Bottom of the lowest band, from local energies, in a hexagonal lattice with space group P6₃mc

A particle in the infinite continuum has H = −∇² + V, where

V = 0.5 C₁ + 0.5 C₂
C₁ = [sin x − sin y − sin(x − y)] cos z
C₂ = sin 2z

The coordinates are the phases bᵢ·r of the cell's reciprocal basis, so ∇² = ∂x² + ∂x∂y + ∂y² + 0.5∂z², with energies in units of ħ²b₁²/2m. Reciprocal vectors G = (h, j, l) have integer entries, and |G|² = h² + hj + j² + 0.5l². Bound the least energy E₀, which is measured from V's mean.

Bounds and percentage ranges are rounded outwards (lower limits down, upper ones up). Percentages come from the printed numbers.

Term by term V ≥ −(0.5×3 + 0.5×1) = −2, and subdividing the cell proves V ≥ v = −1.57. To improve on E₀ ≥ −1.57, write H = (∇ + ∇S)†·(∇ + ∇S) + ε, with S real and periodic. Here ε = V + ∇²S − |∇S|² is the local energy of exp(−S). The first term is nonnegative and annihilates exp(−S), so min ε ≤ E₀ ≤ max ε (Barta).

Build S from C₁ and C₂. Each symmetrized wave C below has −∇²C = tC, so its coefficient in ∇Cᵢ·∇Cⱼ is that in CᵢCⱼ times (tᵢ + tⱼ − t)/2.

wave | t | size at most
C₁ | 1.5 | 3
C₂ | 2 | 1
C₃ = cos x + cos y + cos(x − y) | 1 | 3
C₄ = [sin x − sin y − sin(x − y)] sin z | 1.5 | 3
C₅ = cos 2z | 2 | 1
C₆ = cos(2x − y) + cos(x − 2y) + cos(x + y) | 3 | 3
C₇ = [cos x + cos y + cos(x − y)] cos 2z | 3 | 3
C₈ = cos 2x + cos 2y + cos(2x − 2y) | 4 | 3
C₉ = [cos(2x − y) + cos(x − 2y) + cos(x + y)] cos 2z | 5 | 3
C₁₀ = [sin x − sin y − sin(x − y)] sin 3z | 5.5 | 3
C₁₁ = [cos 2x + cos 2y + cos(2x − 2y)] cos 2z | 6 | 3
C₁₂ = cos 4z | 8 | 1

C₁² = 3/4 − (1/2) C₃ + (3/4) C₅ + (1/2) C₆ − (1/2) C₇ − (1/4) C₈ + (1/2) C₉ − (1/4) C₁₁, so |∇C₁|² = 9/8 − (1/2) C₃ + (3/8) C₅ + (1/8) C₈ − (1/2) C₉ + (3/8) C₁₁
C₁C₂ = (1/2) C₄ + (1/2) C₁₀, so ∇C₁·∇C₂ = (1/2) C₄ − (1/2) C₁₀
C₂² = 1/2 − (1/2) C₁₂, so |∇C₂|² = 1 + C₁₂

For S = s₁C₁ + s₂C₂, ε has mean −1.125 s₁² − s₂², and its terms include C₁ times 0.5 − 1.5 s₁ and C₂ times 0.5 − 2 s₂.

The coefficients 1/3 and 0.25 would make ∇²S cancel V. Tuned for a term-by-term estimate, S = 0.33 C₁ + 0.001 C₂ gives
ε = −0.1225135 + 0.005 C₁ + 0.498 C₂ + 0.05445 C₃ − 0.00033 C₄ − 0.0408375 C₅ − 0.0136125 C₈ + 0.05445 C₉ + 0.00033 C₁₀ − 0.0408375 C₁₁ − 0.000001 C₁₂.
The waves add up to at most 1.0459 in size, so E₀ ≥ −1.169.

Tuned for the true minimum, S = 0.21 C₁ + 0.2 C₂ gives
ε = −0.0896125 + 0.185 C₁ + 0.1 C₂ + 0.02205 C₃ − 0.042 C₄ − 0.0165375 C₅ − 0.0055125 C₈ + 0.02205 C₉ + 0.042 C₁₀ − 0.0165375 C₁₁ − 0.04 C₁₂.
At (π, π/2, 0), ε ≈ −0.494, and subdivision proves −0.565 ≤ ε ≤ 0.52 everywhere.

Since min ε is concave in S, it can be maximized numerically, and then proved by subdivision. The listed waves join S in order of their terms' sizes in the last ε above. The shortfall is measured from the upper end of −0.1988 ≤ E₀ ≤ −0.1987, which Ritz's method and a Schur complement give in 742 fully symmetric functions (the ground state is positive, so it has that symmetry).

waves in S | rounded coefficients of C₁, C₂ | E₀ ≥ | relative shortfall | time
C₁ and C₂ | 0.21, 0.20 | −0.565 | 184% | 49 ms
+ C₄, C₁₀ | 0.26, 0.19 | −0.436 | 119% | 0.1 s
+ C₃, C₉, C₁₁ | 0.31, 0.20 | −0.302 | 52% | 0.5 s
+ C₅, C₆, C₇, C₈, C₁₂ | 0.30, 0.23 | −0.260 | 31% | 0.6 s
+ 12 more from the previous row's ε | 0.31, 0.24 | −0.227 | 14% | 0.9 s

Add one wave to C₁ and C₂ and optimize again, for six of the ten others. C₃ with a rounded coefficient of 0.096 gives E₀ ≥ −0.434 (removing 36% of the shortfall), C₄ with −0.039 gives −0.436 (35%), C₉ with 0.017 gives −0.421 (39%), C₁₀ with 0.013 gives −0.465 (27%), C₁₁ with −0.013 gives −0.488 (21%) and C₁₂ with −0.017 gives −0.522 (12%).

Second-order perturbation theory gives −0.5²×(3/4)/1.5 − 0.5²×(1/2)/2 ≈ −0.1875, which is provably too high, by 5.6% to 5.7% of |E₀|.